A particle in a wavy disc with the harmonics 1, 5 and 6

A hard wall follows (0.8ρ cos t, ρ sin t), with ρ = 1 + 0.15 cos t − 0.1 cos 5t + 0.02 cos 6t. Bound the lowest eigenvalue λ of the continuum −∇² inside.

Bounds, including those on the sums u and v, are rounded outwards (lower ones down, upper ones up). Percentages come from the printed bounds.

The area is 0.81316π, so Faber–Krahn gives λ ≥ 7.111. In polar coordinates, these two sums solve −∇²ψ = k²ψ exactly, for k = 2.69 and 2.87:

u = J₀(2.69r) + 0.37 J₁(2.69r) cos θ − 0.29 J₂(2.69r) cos 2θ − 0.37 J₃(2.69r) cos 3θ + 0.76 J₄(2.69r) cos 4θ − 8.1 J₅(2.69r) cos 5θ + 15 J₆(2.69r) cos 6θ
v = J₀(2.87r) + 0.44 J₁(2.87r) cos θ − 0.21 J₂(2.87r) cos 2θ − 0.53 J₃(2.87r) cos 3θ + J₄(2.87r) cos 4θ − 5.9 J₅(2.87r) cos 5θ + 8.2 J₆(2.87r) cos 6θ

Along the part of the wall that symmetry doesn't repeat, with each term rounded to three decimals and left out if that gives zero:

t | r, θ | u on the wall | v on the wall
0° | 0.856, 0.0° | 0.054 + 0.200 − 0.120 − 0.067 + 0.042 − 0.109 + 0.040 = 0.040 | −0.027 + 0.223 − 0.092 − 0.111 + 0.070 − 0.106 + 0.031 = −0.012
15° | 0.912, 18.5° | −0.025 + 0.178 − 0.102 − 0.044 + 0.014 + 0.007 − 0.021 = 0.007 | −0.105 + 0.194 − 0.077 − 0.072 + 0.024 + 0.006 − 0.016 = −0.046
30° | 1.022, 35.8° | −0.164 + 0.128 − 0.043 + 0.029 − 0.061 + 0.240 − 0.088 = 0.041 | −0.237 + 0.130 − 0.032 + 0.047 − 0.099 + 0.231 − 0.068 = −0.028
45° | 1.066, 51.3° | −0.212 + 0.089 + 0.031 + 0.095 − 0.079 + 0.066 + 0.083 = 0.073 | −0.279 + 0.087 + 0.022 + 0.152 − 0.126 + 0.063 + 0.064 = −0.017
60° | 0.997, 65.2° | −0.134 + 0.069 + 0.088 + 0.089 − 0.011 − 0.179 + 0.080 = 0.002 | −0.209 + 0.072 + 0.066 + 0.145 − 0.018 − 0.172 + 0.062 = −0.054
75° | 0.931, 77.9° | −0.050 + 0.038 + 0.118 + 0.048 + 0.037 − 0.138 − 0.019 = 0.034 | −0.130 + 0.042 + 0.089 + 0.078 + 0.061 − 0.134 − 0.015 = −0.009
90° | 0.980, 90.0° | −0.114 + 0.134 + 0.067 − 0.085 = 0.002 | −0.190 + 0.100 + 0.108 − 0.066 = −0.048
105° | 1.045, 102.1° | −0.189 − 0.031 + 0.127 − 0.060 + 0.054 + 0.230 − 0.036 = 0.095 | −0.260 − 0.031 + 0.093 − 0.097 + 0.088 + 0.221 − 0.028 = −0.014
120° | 0.949, 114.8° | −0.075 − 0.075 + 0.085 − 0.081 − 0.010 + 0.144 + 0.061 = 0.049 | −0.153 − 0.080 + 0.064 − 0.132 − 0.016 + 0.139 + 0.047 = −0.131
135° | 0.745, 128.7° | 0.221 − 0.133 + 0.023 − 0.043 − 0.024 − 0.013 + 0.011 = 0.042 | 0.144 − 0.155 + 0.018 − 0.072 − 0.039 − 0.013 + 0.009 = −0.108
150° | 0.652, 144.2° | 0.366 − 0.174 − 0.027 − 0.010 − 0.013 − 0.031 − 0.007 = 0.104 | 0.298 − 0.208 − 0.021 − 0.017 − 0.021 − 0.030 − 0.006 = −0.005
165° | 0.718, 161.5° | 0.264 − 0.204 − 0.078 + 0.025 + 0.006 − 0.002 − 0.005 = 0.006 | 0.189 − 0.239 − 0.061 + 0.042 + 0.010 − 0.002 − 0.004 = −0.065
180° | 0.776, 180.0° | 0.174 − 0.211 − 0.108 + 0.053 + 0.030 + 0.070 + 0.023 = 0.031 | 0.095 − 0.243 − 0.084 + 0.089 + 0.050 + 0.068 + 0.018 = −0.007

A fine grid with a bound on the second derivative proves u ≥ 0.0011 and v ≤ −0.0035 on the whole wall. As v(0) = 1, a nodal domain of v lies inside, so λ ≤ 2.87² = 8.2369. If u were negative somewhere inside, that nodal domain would have the level 2.69², and so by Faber–Krahn an area of at least 0.7992π. For r ≤ 0.15, |Jₘ(x)| ≤ (x/2)ᵐ/m! gives u ≥ J₀(0.4035) − 0.082 > 0. The remaining area 0.79066π is too small. So u is positive, and by Barta λ ≥ 2.69² = 7.2361. Linear programs for the coefficients, which must leave a margin for the gaps in the grid, give:

highest order | lower | upper | gap/upper | time
0 | 5.0 | 13.6 | 63% | 0.1 s
1 | 5.2 | 10.3 | 50% | 0.3 s
2 | 6.04 | 9.06 | 33% | 0.2 s
4 | 6.19 | 8.68 | 29% | 0.3 s
7 | 7.34 | 8.05 | 8.8% | 0.5 s
11 | 7.45 | 7.94 | 6.2% | 0.7 s
17 | 7.59 | 7.81 | 2.8% | 1.1 s

The best lower bound, 7.59, beats Faber–Krahn by 6.7%.